How much do the electrons of Ac⁶⁶⁺ repel?

Ac⁶⁶⁺ (vanadium-like actinium) has 23 electrons and a fixed nucleus, with H = Σᵢ(−½∇ᵢ² − 89/rᵢ) + W (continuum, nonrelativistic, atomic units), where W sums 1/rᵢⱼ over 253 pairs. Bound ⟨W⟩ and ⟨Σ1/rᵢ⟩ in an exact ground state, of energy E.

Bounds are rounded outwards (lower ones down, upper ones up). The gap and percentages come from the printed numbers.

The Hartree–Fock determinant [Ar] 3d⁵ ⁶S gives E ≤ −19283. So for any number t, a lower bound L on H + tW gives, in the ground state, t⟨W⟩ ≥ L − E ≥ L + 19283. Smearing the 23 electrons to Gaussians of width s lowers their repulsion, and their difference from a screening charge (charges q shaped like exp(−r²/a²)) has a positive Coulomb energy. Dropping that square gives Onsager's inequality W ≥ Σᵢu(rᵢ) − D, with u(r) = maxₛ[Σq erf(r/√(a² + s²))/r − 1/(√(2π)s)] and D = ΣΣqq′/√(π(a² + a′²)). That leaves independent electrons, whose lowest levels we add up. At t = 0, (q, a) = (1.9, 0.017), (7, 0.051), (14, 0.14) gives D ≤ 2260.69 (the unrounded sum of self-energies near 84.7, 383, 559 and cross terms near 279, 213, 742). At a few radii, with one term for each Gaussian and the smeared electron's self-energy last, adding the terms as rounded:

r | best s | u(r) | screened charge 89 − ru
0.01 | 0.012 | 96 + 149 + 112 − 33 = 324 | 85.8
0.02 | 0.014 | 76 + 143 + 112 − 28 = 303 | 82.9
0.05 | 0.024 | 37.4 + 110.6 + 106.8 − 16.6 = 238.2 | 77.1
0.1 | 0.040 | 19.0 + 68.0 + 93.6 − 10.0 = 170.6 | 71.9
0.2 | 0.076 | 9.5 + 34.9 + 64.7 − 5.2 = 103.9 | 68.2
0.5 | 0.23 | 3.79 + 13.96 + 27.76 − 1.73 = 43.78 | 67.1

Lower bounds on the filled levels of −½∇² − 89/r + u are 1s² −3652.68, 2s² −776.03, 2p⁶ −759.12, 3s² −305.27, 3p⁶ −297.79, 3d⁵ −284.61, so E ≥ −17232.47 − 2260.69 ≥ −19494. That gap, 211 or 1.1% of the upper bound's size, gets divided by t, so t can't be small, while a large t distorts the atom.

The ground state's kinetic energy is |E| (virial theorem), so rescaling it gives the sharper 2|E| − t⟨W⟩ ≤ 2√(|E||L|). As |E| − √(|E||L|) grows with |E| here, 19283 may stand for |E|. The table shows both versions.

t | L | ⟨W⟩, plain | ⟨W⟩, rescaled
−1 | −21563 | ≤ 2280 | ≤ 2217
−0.95 | −21455 | ≤ 2287 | ≤ 2226
−0.7 | −20922 | ≤ 2342 | ≤ 2294
−0.5 | −20504 | ≤ 2442 | ≤ 2405
−0.2 | −19892 | ≤ 3045 | ≤ 3022
0.3 | −18911 | ≥ 1240 | ≥ 1246
0.7 | −18163 | ≥ 1600 | ≥ 1623
1 | −17623 | ≥ 1660 | ≥ 1697
1.5 | −16767 | ≥ 1677 | ≥ 1735
2 | −15965 | ≥ 1659 | ≥ 1737
3 | −14554 | ≥ 1576 | ≥ 1687

At t = −1, the repulsion is gone, and L = −89²(2/2 + 8/8 + 13/18). Hence ⟨W⟩ ≤ 2(19283 − √(19283 × 21563))/(−1) ≤ 2217.

At t = 2, with u and D multiplied by 3, (q, a) = (2, 0.018), (7, 0.058), (13.7, 0.19) gives 3D ≤ 5359.90 (the unrounded sum of self-energies near 266, 1011, 1182 and cross terms near 780, 486, 1634) and, per electron, the lower bounds 1s² −3169.28, 2s² −440.82, 2p⁶ −400.74, 3s² −96.66, 3p⁶ −82.83, 3d⁵ −58.03, so H + tW ≥ −10605.09 − 5359.90 ≥ −15965. Hence ⟨W⟩ ≥ 2(19283 − √(19283 × 15965))/2 ≥ 1737.

So 1737 ≤ ⟨W⟩ ≤ 2217, around the determinant's 2162. The width is 22% of that value and 2.3 times the energy gap, and rescaling removed 20% of the plain interval. The virial theorem also gives 89⟨Σ1/rᵢ⟩ = ⟨W⟩ + 2|E|, so ⟨Σ1/rᵢ⟩ is between (1737 + 38566)/89 ≥ 452.8 and (2217 + 38988)/89 ≤ 463.0. The determinant has 2 × 88.46 + 2 × 21.10 + 6 × 21.09 + 2 × 8.70 + 6 × 8.63 + 5 × 8.56 ≈ 457.6, subshell by subshell. The ratio of repulsion to nuclear attraction, ⟨W⟩/(⟨W⟩ + 2|E|), lies between 0.042 and 0.055.